Building the Kantorovich potential of four dipoles on 12 sites of a triangular lattice

A finite lattice model has four dipoles, at most one per site. Along two unit vectors at 60°, the sites are A (1,0), B (2,0), C (3,0), D (4,0), E (0,1), F (1,1), G (2,1), H (3,1), J (1,2), K (2,2), L (3,2), M (1,3):

   A B C D
  E F G H
     J K L
      M

The dipolar pair energy 200/r³ is rounded to w = 200, 38, 25, 11, 7, 5, 4 at squared distances r² = 1, 3, 4, 7, 9, 12, 13. The mean occupations are ρ = A 0.2, B 0.2, C 0.4, D 0.6, E 0.2, F 0.2, G 0.4, H 0.4, J 0.6, K 0.2, L 0.4, M 0.2. A plan is a mixture of configurations (lists of occupied sites) with these means, and V is the least mean repulsion of any plan. No quantum state with these occupations has less.

The pair energies are
    B   C   D   E   F   G   H   J   K   L   M
A 200  25   7 200 200  38  11  25  11   5   7
B     200  25  38 200 200  38  38  25  11  11
C         200  11  38 200 200  25  38  25  11
D               4  11  38 200  11  25  38   7
E                 200  25   7  38  11   4  11
F                     200  25 200  38  11  25
G                         200 200 200  38  38
H                              38 200 200  25
J                                 200  25 200
K                                     200 200
L                                          38

Given any potential u on the sites, call a configuration's repulsion minus its sum of u its net energy. If c is the lowest of the 495 net energies, averaging gives V ≥ c + Σ u_i ρ_i. Start from u = 0. The lowest configuration is BDEM, so V ≥ c = 25 + 38 + 11 + 4 + 7 + 11 = 96.

If every lowest configuration has at most k dipoles in a set S, but ρ(S) > k, raising u on S by δ gains δ(ρ(S) − k), until a fuller configuration ties. Each step scans many sets for an S with a large gain. It lists the configurations that are lowest, then one that ties with them soonest and its present net energy.
1. S = CDH has ρ = 1.4 but gets 1 from BDEM. CDEM has 2 there, at 244, so δ = 148. Now u = (0, 0, 148, 148, 0, 0, 0, 148, 0, 0, 0, 0), c = −52, V ≥ 155.2.
2. S = BCDFGHJ has ρ = 2.8 but gets 2 from BDEM, CDEM. CDEJ has 3 there, at 289 − 148 − 148 = −7, so δ = 45. Now u = (0, 45, 193, 193, 0, 45, 45, 193, 45, 0, 0, 0), c = −142, V ≥ 191.2.
3. S = GJK has ρ = 1.2 but gets at most 1 from BDEM, CDEJ, CDEM. DEGJ has 2 there, at 316 − 193 − 45 − 45 = 33, so δ = 175. Now u = (0, 45, 193, 193, 0, 45, 220, 193, 220, 175, 0, 0), c = −317, V ≥ 226.2.
4. S = CFGHKLM has ρ = 2.2 but gets 1 from CDEJ, DEGJ. DEGM has 2 there, at 123 − 193 − 220 = −290, so δ = 27. Now u = (0, 45, 220, 193, 0, 72, 247, 220, 220, 202, 27, 27), c = −344, V ≥ 258.6.
5. S = FHLM has ρ = 1.2 but gets at most 1 from CDEJ, DEGJ, DEGM. DGLM has 2 there, at 197 − 193 − 247 − 27 − 27 = −297, so δ = 47. Now u = (0, 45, 220, 193, 0, 119, 247, 267, 220, 202, 74, 74), c = −391, V ≥ 268.
6. S = ABEFGHKL has ρ = 2.2 but gets 2 from DEGM, DGLM. DEGL has 3 there, at 147 − 193 − 247 − 74 = −367, so δ = 24. Now u = (24, 69, 220, 193, 24, 143, 271, 291, 220, 226, 98, 74), c = −439, V ≥ 272.8.
7. S = BFGJK has ρ = 1.6 but gets 1 from DEGL, DEGM, DGLM. BDJL has 2 there, at 148 − 69 − 193 − 220 − 98 = −432, so δ = 7. Now u = (24, 76, 220, 193, 24, 150, 278, 291, 227, 233, 98, 74), c = −446, V ≥ 277.
8. S = BFGH has ρ = 1.2 but gets 1 from BDJL, CDFK, DEGL, DEGM, DGJL, DGLM. BDHJ has 2 there, at 350 − 76 − 193 − 291 − 227 = −437, so δ = 9. Now u = (24, 85, 220, 193, 24, 159, 287, 300, 227, 233, 98, 74), c = −455, V ≥ 278.8.
9. S = ABCG has ρ = 1.2 but gets 1 from BDHJ, BDJL, CDFK, DEGL, DEGM, DGJL, DGLM. ACHJ has 2 there, at 324 − 24 − 220 − 300 − 227 = −447, so δ = 8. Now u = (32, 93, 228, 193, 24, 159, 295, 300, 227, 233, 98, 74), c = −463, V ≥ 280.4.
10. S = EFHJKLM has ρ = 2.2 but gets 2 from ACHJ, BDHJ, BDJL, CDFK, DEGL, DEGM, DGJL, DGLM. CEHJ has 3 there, at 319 − 228 − 24 − 300 − 227 = −460, so δ = 3. Now u = (32, 93, 228, 193, 27, 162, 295, 303, 230, 236, 101, 77), c = −469, V ≥ 281.

No set is short now, yet the lowest configurations still can't be mixed into ρ. Maximizing over all potentials at once, a linear program, gives u = (40, 90, 170, 138, −7, 193, 292, 303, 247, 285, 109, 94), c = −436 and V ≥ 283.6. Its lowest configurations do yield a plan, which attains that bound:
probability | configuration | repulsion | sum of u
0.2 | ACHJ | 25 + 11 + 25 + 200 + 25 + 38 = 324 | 760
0.2 | BEHJ | 38 + 38 + 38 + 7 + 38 + 38 = 197 | 633
0.2 | CDFK | 200 + 38 + 38 + 11 + 25 + 38 = 350 | 786
0.2 | DGJL | 38 + 11 + 38 + 200 + 38 + 25 = 350 | 786
0.2 | DGLM | 38 + 38 + 7 + 38 + 38 + 38 = 197 | 633
Hence V = 0.2·324 + 0.2·197 + 0.2·350 + 0.2·350 + 0.2·197 = 283.6, which is 318.4 below the mean field, Σ_{i<j} w_ij ρ_i ρ_j = 602. Relative to that 318.4, the gap was 59% initially, 29% after step 2, 4.9% after step 5, 1.5% after step 8 and 0.82% after step 10.